18 + 4 unequal charges on the sphere S² with the Coulomb repulsion 1/r

22 classical particles lie on the unit sphere in ℝ³: 18 of kind A with charge q = 1 and 4 of kind B with charge q = 3. A pair at chord distance r has the energy qq′ times 1/r. Enclose the lowest total energy E₀.

Bounds are rounded outwards (lower ones down, upper ones up). Unless stated otherwise, gaps come from the printed bounds, and shares of the gap are rounded so that they add up.

With t = x·y = 1 − r²/2, two unit charges have f(t) = 1/(2 − 2t)^(1/2). The zonal polynomials of S² are P₁ = t, P₂ = (3t² − 1)/2, P₃ = (5t³ − 3t)/2, P₄ = (35t⁴ − 30t² + 3)/8, … By the addition theorem, Σ_ij z_i z_j P_k(t_ij) ≥ 0 for any weights z.

First take z = q. Then any h = Σ c_k P_k ≤ f with c₁, c₂, … ≥ 0 gives E₀ ≥ [900c₀ − 54h(1)]/2, as Σq = 30 and Σq² = 54. That is the Delsarte–Yudin problem for M = 50/3 ≈ 16.667 equal particles. If their low multipoles vanished, a particle's partners would have Σ t^j = M⟨t^j⟩ − 1, with the uniform average ⟨t^j⟩, that is −1, 4.5556, −1, 2.3333, −1, 1.381, … The best h of degree m touches f at the nodes t of their Gauss or Radau rule, with weights w, and proves 27 Σ w f. The table uses the unrounded t and w.
m | t (w) | f(t) | lower bound
1 | −0.064 (15.67) | 0.6856 | 289.9
2 | −1 (3.86), 8/33 (11.8) | 0.5000, 0.8124 | 311.0
3 | −0.615 (7.61), 0.457 (8.05) | 0.5565, 0.9593 | 323.00
4 | −1 (1.64), −0.368 (7.66), 0.543 (6.37) | 0.5000, 0.6045, 1.046 | 327.02
5 | −0.817 (3.79), −0.163 (6.52), 0.588 (5.36) | 0.5246, 0.6557, 1.102 | 328.59
6 | −1 (0.42), −0.763 (3.74), −0.136 (6.24), 0.592 (5.27) | 0.5000, 0.5326, 0.6636, 1.107 | 328.68

A single h touches f at the same t for all pairs, whatever their charges. Instead give pairs of the kinds a and b their own h_ab = c_ab + Σ G_k[a, b] P_k ≤ f. If the matrices G_k are positive semidefinite, each multipole term T_k = ½ Σ_ij q_i q_j G_k[a_i, a_j] P_k(t_ij) is nonnegative, and E is a constant plus Σ_pairs qq′(f − h_ab) + Σ T_k. A certificate of degree 4, checked in interval arithmetic, is
h_AA = 0.85159 + 0.6047 P₁ + 0.3841 P₂ + 0.2189 P₃ + 0.0879 P₄
h_AB = 0.83875 + 0.5465 P₁ + 0.3073 P₂ + 0.141 P₃ + 0.0414 P₄
h_BB = 0.82043 + 0.494 P₁ + 0.2459 P₂ + 0.0919 P₃ + 0.0195 P₄
The G_k pass an exact positivity test, with determinants 6.0×10⁻⁵, 1.7×10⁻⁵, 0.00024, 9.0×10⁻⁸. The constant is qq′c_ab for each pair, less ½q² Σ_k G_k[a, a] for each particle:
E₀ ≥ 153 × 0.85159 + 216 × 0.83875 + 54 × 0.82043 − 9 × 1.2956 − 18 × 0.8513 = 328.78269.

Semidefinite programs give the best certificates. The middle columns are the dual optimum's nearest shell with at least 0.05 partners, as t (partners), and are uncertified.
degree | A around A | A around B | B around B | lower bound | seconds
1 | −0.008 (17) | −0.08 (18) | −0.156 (3) | 290.2 | 0.07
2 | 0.319 (13.36) | 0.218 (12.6) | 0.103 (2.7) | 311.6 | 0.1
4 | 0.652 (6.86) | 0.494 (7.24) | 0.306 (1.7) | 328.79 | 0.2
6 | 0.746 (4.21) | 0.544 (7.36) | 0.271 (0.96) | 331.981 | 0.3
8 | 0.752 (3.6) | 0.587 (6.97) | −0.216 (2.48) | 332.5255 | 0.3
13 | 0.753 (3.57) | 0.587 (6.97) | −0.206 (2.37) | 332.5348 | 0.6
22 | 0.753 (3.57) | 0.587 (6.97) | −0.207 (2.38) | 332.5358 | 1.2

The best of 800 numerical descents (point group C2v) has its nearest pairs in these ranges (up to four in a row).
pairs | t (partners) | energy of all such pairs
A around A | 0.81 to 0.73 (3.33), 0.56 (0.44), 0.29 to 0.14 (4), 8×10⁻⁶ (0.22) | 124.8902
A around B | 0.61 to 0.57 (7), 0.08 to 0.02 (4), −0.1 (1), −0.58 to −0.65 (3.5) | 174.0036
B around B | −0.2 to −0.21 (2.5), −0.78 (0.5) | 33.7274
So 332.5358 ≤ E₀ ≤ 332.6212. Relative to the correlation energy (the 90.38 saved over random positions), the gap is 4.4% with a single h of degree 6, and with matrices 47% at degree 1, 23% at 2, 4.2% at 4, 0.71% at 6, 0.11% at 8, 0.096% at 13 and 0.094% at 22.

From unrounded values, the last gap comes from f − h on AA pairs (43%), f − h on AB pairs (9%), T₈ (9%), T₆ (8%) and other terms, each no larger (31% in all). In the degree-22 certificate, the top eigenvectors of G₁, G₂, …, times the charges, weight a B 2.59, 2.19, 1.71, 1.15, 0.53, −0.19, −0.96 times as much as an A, against the charge ratio 3.